Weighted clusters for a Kitaev–Heisenberg-type model on a three-coordinated trigonal net, K = (−1, −1, −1), J = −0.3

Spins 1/2 with Pauli matrices σ = (X, Y, Z) sit on an infinite three-coordinated trigonal net. Its 3D cell has twelve sites (A1 to A12), and A4(0,0,1) is A4 shifted by (0,0,1) cells. Each cell's 18 bonds form three symmetry classes:
class 1, K₁ = −1: x-bonds A1–A4(0,0,1), A2–A3, A5–A8, A6–A9, A7–A11(0,0,−1), A10–A12 (making dimers)
class 2, K₂ = −1: y-bonds A1–A2, A3–A4, A5–A6(0,1,0), A7–A10, A8–A9(0,1,−1), A11–A12 (making dimers)
class 3, K₃ = −1: z-bonds A1–A7, A2–A10(1,1,1), A3–A5, A4–A6, A8–A12(1,1,−1), A9–A11 (making dimers)
H = Σ K σᵞᵢσᵞⱼ + J Σ σᵢ·σⱼ counts each bond once, with J = −0.3. Here γ is the bond's own axis. Bound the ground-state energy per site, e.

Bounds are rounded outwards (lower ones down, upper ones up), and a tiny safety margin can shift even round values. Unless stated otherwise, gaps and percentages come from the printed numbers.

Let k₁, k₂, k₃ be the means of ⟨σᵞσᵞ⟩ over each class and c₁, c₂, c₃ those of ⟨σ·σ⟩ over each class. Then e = −0.5 k₁ − 0.5 k₂ − 0.5 k₃ − 0.15 c₁ − 0.15 c₂ − 0.15 c₃. One bond is diagonal in Bell states, with levels 1.9, 0.7, −1.3, −1.3. Term by term, e ≥ −(3/2) × 1.3 = −1.9500.

Any state bounds e from above. These repeat a unit along the given cell vectors, perhaps with commuting or disjoint gates on top, so that interval arithmetic can evaluate them on the infinite lattice.
optimized unit | repeated by | e ≤
twelve unentangled spins | (1,0,0) (0,1,0) (0,0,1) | −0.95 + 10⁻⁶
twelve spins with 18 commuting gates exp(−iθSᶻSᶻ), one a bond, in local axes | (1,0,0) (0,1,0) (0,0,1) | −1.0975
one 14-site and one 10-site cluster | (1,0,1) (0,1,1) (0,0,2) | −1.0599
one 14-site and one 10-site cluster joined by four 4-site, two 3-site and one 2-site gate | (1,0,1) (0,1,1) (0,0,2) | −1.1050

For Anderson's cluster bound, spread one cell's total couplings, −6 for k₁, −6 for k₂, −6 for k₃, −1.8 for c₁, −1.8 for c₂ and −1.8 for c₃, over the matching terms in a cluster, to make an operator W. Averaged over its symmetry copies, ⟨W⟩ = 12e in the ground state, so e ≥ λ/12 for its lowest eigenvalue λ. The weights can be tuned, and other terms added with weights that cancel over equivalent places, since neither changes that average. These are five of 35 clusters tried with tuned weights, each the best trade-off of bound and simplicity in its size range, except III, picked as a weaker contrast:
I, a class-1 bond with its four neighbours: A1, A4(0,0,1), A2, A3(0,0,1), A7, A6(0,0,1)
II, A1 with its three neighbours and four further sites: A1, A4(0,0,1), A2, A7, A3, A3(0,0,1), A11(0,0,−1), A10
III, a decagon: A1, A2, A3, A4, A1(0,0,−1), A7(0,0,−1), A10(0,0,−1), A12(0,0,−1), A11(0,0,−1), A7
IV, A1 with its three neighbours and seven further sites: A1, A4(0,0,1), A2, A7, A3, A3(0,0,1), A11(0,0,−1), A6(0,0,1), A10, A10(1,1,1), A5(0,−1,1)
V, A1 with its three neighbours and eight further sites: A1, A4(0,0,1), A2, A7, A3, A3(0,0,1), A11(0,0,−1), A6(0,0,1), A10, A10(1,1,1), A4, A5(0,−1,1)

The table has certified lower bounds on e, with the number of free weights in brackets. The gap is from a row's best bound to the best trial state's energy, relative to that energy's magnitude, 1.1050.
cluster | sites | bonds by class | equal weights | tuned weights | added pair terms | added four-site terms | gap | seconds
I | 6 | 1+2+2 | −1.2269 | none free | none free | none free | 11% | 0.1
II | 8 | 3+3+1 | −1.3171 | −1.2133 (8) | −1.1941 (34) | not run | 8.1% | 0.7
III | 10 | 4+4+2 | −1.3485 | −1.3196 (4) | −1.3021 (14) | not run | 18% | 0.6
IV | 11 | 3+4+3 | −1.2584 | −1.1718 (14) | −1.1431 (79) | not run | 3.4% | 20
V | 12 | 3+5+3 | −1.2701 | −1.1710 (16) | not run | not run | 6.0% | 8
On IV, tuned weights close 56% of the gap from −1.2584 and added pair terms 19%. The 8 sites of II beat the 10 of III by 0.108.

Number the sites of II from 1 to 8. Each row's terms share its weight evenly.
for | terms | equal weight | mean in a ground state of that W | tuned weight
k₁ | 1–2 | −2 | 0.318 | −3.4
k₁ | 3–5 | −2 | 0.911 | −0.5
k₁ | 4–7 | −2 | 0.375 | −2.1
k₂ | 1–3 | −2 | 0.318 | −3.4
k₂ | 2–6 | −2 | 0.911 | −0.5
k₂ | 4–8 | −2 | 0.375 | −2.1
k₃ | 1–4 | −6 | 0.801 | −6
c₁ | 1–2 | −0.6 | 0.515 | −0.8
c₁ | 3–5 | −0.6 | 0.991 | −0.1
c₁ | 4–7 | −0.6 | 0.884 | −0.9
c₂ | 1–3 | −0.6 | 0.515 | −0.8
c₂ | 2–6 | −0.6 | 0.991 | −0.1
c₂ | 4–8 | −0.6 | 0.884 | −0.9
c₃ | 1–4 | −1.8 | 0.955 | −1.8
Equal weights let k₂ be 0.318 on 1–3 but 0.911 on the equivalent 2–6. Tuning gives these two terms the weights −3.4 and −0.50, and both means become 0.576 in a mixture of the tuned W's lowest states. With these rounded weights, interval Cholesky factorization proves W ≥ −14.5632, so e ≥ −1.2136. The table's −1.2133 comes from a separate certificate, with the weights tuned to seven decimals.

That optimum still tells apart operators that the lattice makes equivalent. Added terms equalize the sets (a), (b) and (c) in turn, each the best of up to four tried, using six of the 26 further free weights.
set | added terms | mean just before its turn | weight
(a) | Y₁Y₅ | 0.263 | −0.73
(a) | Y₁Y₆ | 0.496 | 0.14
(a) | Y₂Y₃ | 0.496 | 0.36
(a) | Y₇Y₈ | 0.346 | 0.23
(b) | Y₁Y₂ | 0.266 | −0.18
(b) | Y₃Y₅ | 0.566 | 0.33
(b) | Y₄Y₇ | 0.224 | −0.15
(c) | X₂X₈ | 0.096 | −0.2
(c) | X₃X₇ | 0.529 | 0.2
The 14 earlier weights are now −3.87, −0.69, −1.44, −3.45, −0.9, −1.65, −6, −1.26, 0.12, −0.66, −1.13, 0, −0.67, −1.8. With this rounding, W ≥ −14.4269, so e ≥ −1.2023, a gain of 0.0113. With unrounded weights, the three steps bring 27%, 47% and 26% of the gain. The table's −1.1941 comes from a separate certificate, with all 34 free weights tuned to seven decimals.

The best lower bound is the table's entry for IV with added pair terms, whose certificate isn't printed. So −1.1431 ≤ e ≤ −1.1050, which is 0.1550 to 0.1931 below the unentangled state's −0.95. Diagonalizing 12 sites with periods (1,0,0) (0,1,0) (0,0,1) gives an uncertified −1.1438, which the lower bound rules out for the infinite lattice.
uncertified mean | optimum of cluster IV | best trial state | difference × coefficient in e
k₁ | 0.5260 | 0.8134 | −0.1437
k₂ | 0.5251 | 0.3041 | 0.1105
k₃ | 0.4942 | 0.3029 | 0.0957
c₁ | 0.8315 | 0.8329 | −0.0002
c₂ | 0.8199 | 0.9001 | −0.0120
c₃ | 0.8180 | 0.8990 | −0.0122
The last column adds up to 0.0381, which is cluster IV's gap.

Retuning cluster IV, without added terms, at other values of J gives these bounds, beside some of its uncertified means:
J | e ≥ | c₁ | c₂ | c₃
−0.9 | −1.9846 | 0.94 | 0.94 | 0.94
−0.7 | −1.7050 | 0.92 | 0.92 | 0.93
−0.5 | −1.4327 | 0.89 | 0.89 | 0.90
−0.1 | −0.9303 | 0.75 | 0.75 | 0.78
0.1 | −0.7673 | 0.33 | 0.33 | 0.28
0.5 | −0.7501 | −0.31 | −0.34 | −0.35
Used as a trial state at another J, the original ground state has energy e + (0.5 c₁ + 0.5 c₂ + 0.5 c₃)(J + 0.3), which can't be below that row's bound. Since e ≤ −1.1050, J = −0.1 gives 0.5 c₁ + 0.5 c₂ + 0.5 c₃ ≥ (−0.9303 + 1.1050)/0.2 ≥ 0.873 and J = −0.9 gives 0.5 c₁ + 0.5 c₂ + 0.5 c₃ ≤ (−1.9846 + 1.1050)/(−0.6) ≤ 1.466.